The anatomy of a DQG certificate for triplet PBr, (8e, 10o)

The bond length is set to 2.18 Å. H is the Coulomb Hamiltonian of 8 electrons in the 10 natural orbitals of a ³A₂ CASSCF/cc-pVDZ solution, with 21 inner orbitals (12 a₁, 1 a₂, 4 b₁, 4 b₂) kept full. This finite model is defined by its integrals in double precision, and its lower bounds say nothing about the continuum.

Orbitals (C2v labels; main atomic weights; outer means beyond the valence shells):
1 (b₁), 2 (b₂): Br 4pπ
3 (a₁): σ; Br 4p 65%, P 3p 21%
4 (b₁), 5 (b₂): P 3pπ
6 (a₁): partly outer σ
7 (a₁), 8 (a₂): outer Br dδ
9 (b₁), 10 (b₂): outer Br dπ

The determinant Φ with occupations |2221100000⟩ and unpaired spins up lies at −2913.1184 hartree. E is H's lowest triplet eigenvalue, in millihartree (mEh) from there, and −E will be called the correlation energy. Which spin and symmetry blocks of the D, Q and G conditions carry the lower bound, and which squares hold its slack?

Energy bounds are rounded outwards (lower ones down, upper ones up). The gaps and percentages that follow come from the printed numbers, except the channels' shares in Φ and Ψ, which are rounded to add up to 100%.

⟨H⟩ is linear in the one- and two-electron density matrices (the moments), so its minimum under conditions that every state obeys is a lower bound, here certified in interval arithmetic. The minimizing moments are called the optimum. With annihilators a, occupations n = a†a and their total N, ⟨B†B⟩ ≥ 0 for any linear combination B of monomials aa (D), a†a† (Q) or a†a (G). The moments are averaged over the triplet (Φ's and Ψ's below, too), and obey the sum rules ⟨S²⟩ = 2 and ⟨X(N − 8)⟩ = 0 for X = 1 or a†a. So the 8 electrons form 9 singlet and 19 triplet pairs, and the 12 holes 20 and 46. The singlet operators are P(p,q) = (a_p↑a_q↓ + a_q↑a_p↓)/√2, P(p,p) = a_p↑a_p↓ and C(p,q) = (a†_p↑a_q↑ + a†_p↓a_q↓)/√2, and the triplets are represented by R(p,q) = a_p↑a_q↑ and M(p,q) = a†_p↑a_q↓. Each condition thus splits into a singlet and a triplet channel, which are matrices with a row for each operator.

Full CI (5,220 ³A₂ functions) gives a state Ψ with the leading weights |2221100000⟩ 0.954, |2201120000⟩ 0.0056, |1121101100⟩ 0.0034, |1211110010⟩ 0.0031, |2111110001⟩ 0.0031, |1121100011⟩ 0.0017 and occupations 1.972, 1.972, 1.966, 1.002, 1.002, 0.028, 0.014, 0.014, 0.014, 0.014. Ψ proves E ≤ −83.6 and is numerically exact, so a lower bound's gap to that is its own slack. DQG gives E ≥ −104.9 in 0.8 s, a gap of 21.3 mEh, or 25% of the correlation energy.

The multipliers found write H − L = Σ w B†B, with L the bound and w ≥ 0 in mEh, up to the sum rules and the spin average. So in Φ the squares add up to −L = 104.9 mEh. These are the largest, with the leading terms of each normalized B (all such details are uncertified).
block | terms of B that annihilate Φ | its other terms | w | ⟨B†B⟩ in Φ | product
G singlet A₁ | 0.54 C(3,6) + 0.37 C(1,9) + 0.37 C(2,10) + … | −0.30 C(4,4) − 0.30 C(5,5) + 0.13 C(3,3) + 0.11 C(6,3) + 0.09 C(1,1) + … | 1072 | 0.028 | 30.0
G singlet B₁ | 0.58 C(1,7) − 0.58 C(2,8) + 0.45 C(3,9) + … | 0.08 C(7,1) − 0.08 C(8,2) + 0.07 C(9,3) − 0.05 C(6,1) − 0.04 C(4,3) + … | 932 | 0.022 | 20.5
G singlet B₂ | 0.58 C(1,8) + 0.58 C(2,7) − 0.45 C(3,10) + … | 0.08 C(7,2) + 0.08 C(8,1) − 0.07 C(10,3) + 0.05 C(6,2) + 0.04 C(5,3) + … | 932 | 0.022 | 20.5
D singlet A₁ | 0.48 P(9,9) + 0.48 P(10,10) + 0.45 P(6,6) + … | 0.09 P(3,3) + 0.08 P(1,1) + 0.08 P(2,2) − 0.02 P(1,4) − 0.02 P(2,5) | 284 | 0.021 | 5.96
That is 73% of the sum.

In Ψ they add up to the gap, and the bound would be exact if every B annihilated Ψ. These are the largest there.
block | terms of B that annihilate Φ | its other terms | w | ⟨B†B⟩ in Ψ | product
G singlet A₁ | 0.46 C(1,9) + 0.46 C(2,10) − 0.27 C(7,7) + … | 0.32 C(4,4) + 0.32 C(5,5) − 0.18 C(1,1) − 0.18 C(2,2) + 0.06 C(9,1) + … | 432 | 0.0041 | 1.77
G singlet A₁ | 0.37 C(6,6) − 0.35 C(7,7) − 0.35 C(8,8) + … | 0.46 C(3,3) − 0.19 C(1,1) − 0.19 C(2,2) − 0.08 C(4,4) − 0.08 C(5,5) + … | 203 | 0.0052 | 1.06
G singlet A₁ | 0.54 C(3,6) + 0.37 C(1,9) + 0.37 C(2,10) + … | −0.30 C(4,4) − 0.30 C(5,5) + 0.13 C(3,3) + 0.11 C(6,3) + 0.09 C(1,1) + … | 1072 | 0.00092 | 0.986
G triplet B₂ | 0.60 M(1,8) + 0.60 M(2,7) − 0.41 M(3,10) + … | −0.04 M(7,2) − 0.04 M(8,1) − 0.03 M(6,2) + 0.03 M(10,3) − 0.02 M(5,3) + … | 591 | 0.0015 | 0.887
That is 22% of the sum.

Each channel's share of those two sums, over all its squares before rounding, and the bound without it:
channel | rows | in Φ | in Ψ | E ≥ without it | factor on the gap
D singlet | 55 | 10% | 15% | −117.1 | ×1.57
D triplet | 45 | 1% | 14% | −112.3 | ×1.35
Q singlet | 55 | 4% | 4% | −109.4 | ×1.21
Q triplet | 45 | < 1% | < 1% | −104.9 | ×1.00
G singlet | 100 | 75% | 47% | −662 | ×27.2
G triplet | 100 | 10% | 20% | −114.2 | ×1.44

Without the G singlet, the optimum violates G, for example on orbitals 6 [partly outer σ] and 9 [outer Br dπ]. Take B₁ = a†₆↑a₉↑ and B₂ = a†₆↓a₉↓.
rounded mean of | Ψ | optimum
B₁†B₁ = (1−n₆↑)n₉↑ = n₉↑ − n₆↑n₉↑ | 0.006 | −0.008
B₂†B₂ = (1−n₆↓)n₉↓ = n₉↓ − n₆↓n₉↓ | 0.006 | −0.008
B₁†B₂ = a†₉↑a₆↑a†₆↓a₉↓ = −a†₆↓a†₉↑a₉↓a₆↑ | 0.000 | −0.028
The last column's −0.008 for B₁ is already impossible, and the cross term makes it worse. For B = B₁ + B₂, ⟨B†B⟩ = −0.008 − 0.008 − 2×0.028 = −0.072, against 0.012 in Ψ.

Without the D singlet, the optimum violates D, for example on orbitals 5 [P 3pπ] and 10 [outer Br dπ]. Take B₁ = a₅↓a₅↑ and B₂ = a₁₀↓a₁₀↑.
rounded mean of | Ψ | optimum
B₁†B₁ = n₅↑n₅↓ | 0.003 | 0.011
B₂†B₂ = n₁₀↑n₁₀↓ | 0.002 | 0.001
B₁†B₂ = a†₅↑a†₅↓a₁₀↓a₁₀↑ | 0.000 | −0.036
In the last column the cross term's size exceeds the Cauchy–Schwarz limit √(0.011×0.001) = 0.003. For B = B₁ + B₂, ⟨B†B⟩ = 0.011 + 0.001 − 2×0.036 = −0.060, against 0.005 in Ψ.

Without the G triplet, the optimum violates G, for example on orbitals 3 [σ] and 6 [partly outer σ]. Take B₁ = a†₆↑a₆↓ and B₂ = a†₃↑a₃↓.
rounded mean of | Ψ | optimum
B₁†B₁ = (1−n₆↑)n₆↓ = n₆↓ − n₆↑n₆↓ | 0.007 | 0.003
B₂†B₂ = (1−n₃↑)n₃↓ = n₃↓ − n₃↑n₃↓ | 0.009 | −0.003
B₁†B₂ = a†₆↓a₆↑a†₃↑a₃↓ = a†₃↑a†₆↓a₆↑a₃↓ | −0.005 | −0.008
The last column's −0.003 for B₂ is already impossible, and the cross term makes it worse. For B = B₁ + B₂, ⟨B†B⟩ = 0.003 − 0.003 − 2×0.008 = −0.016, against 0.006 in Ψ.

Without the D triplet, the optimum violates D, for example on orbitals 1, 2 [Br 4pπ] and 7, 8 [outer Br dδ]. Take B₁ = a₇↑a₁↑ and B₂ = a₈↑a₂↑.
rounded mean of | Ψ | optimum
B₁†B₁ = n₁↑n₇↑ | 0.0031 | 0.0010
B₂†B₂ = n₂↑n₈↑ | 0.0031 | 0.0010
B₁†B₂ = a†₁↑a†₇↑a₈↑a₂↑ | −0.0023 | −0.0046
In the last column the cross term's size exceeds the Cauchy–Schwarz limit √(0.0010×0.0010) = 0.0010. For B = B₁ + B₂, ⟨B†B⟩ = 0.0010 + 0.0010 − 2×0.0046 = −0.0072, against 0.0016 in Ψ.

Without the Q singlet, the optimum violates Q, for example on orbitals 2 [Br 4pπ] and 5 [P 3pπ]. Take B₁ = a†₂↑a†₂↓ and B₂ = a†₅↑a†₅↓.
rounded mean of | Ψ | optimum
B₁†B₁ = (1−n₂↑)(1−n₂↓) = 1 − n₂↑ − n₂↓ + n₂↑n₂↓ | 0.005 | 0.003
B₂†B₂ = (1−n₅↑)(1−n₅↓) = 1 − n₅↑ − n₅↓ + n₅↑n₅↓ | 0.001 | −0.005
B₁†B₂ = a₂↓a₂↑a†₅↑a†₅↓ = a†₅↑a†₅↓a₂↓a₂↑ | 0.000 | −0.057
The last column's −0.005 for B₂ is already impossible, and the cross term makes it worse. For B = B₁ + B₂, ⟨B†B⟩ = 0.003 − 0.005 − 2×0.057 = −0.116, against 0.006 in Ψ.

Dropping a single symmetry block of G gives these lower bounds, and factors on the gap.
symmetry | rows | singlet | triplet
A₁ | 28 | −521 (×20.5) | −109.8 (×1.23)
A₂ | 24 | −109.2 (×1.20) | −105.1 (×1.01)
B₁ | 24 | −194.1 (×5.19) | −106.9 (×1.09)
B₂ | 24 | −194.1 (×5.19) | −106.9 (×1.09)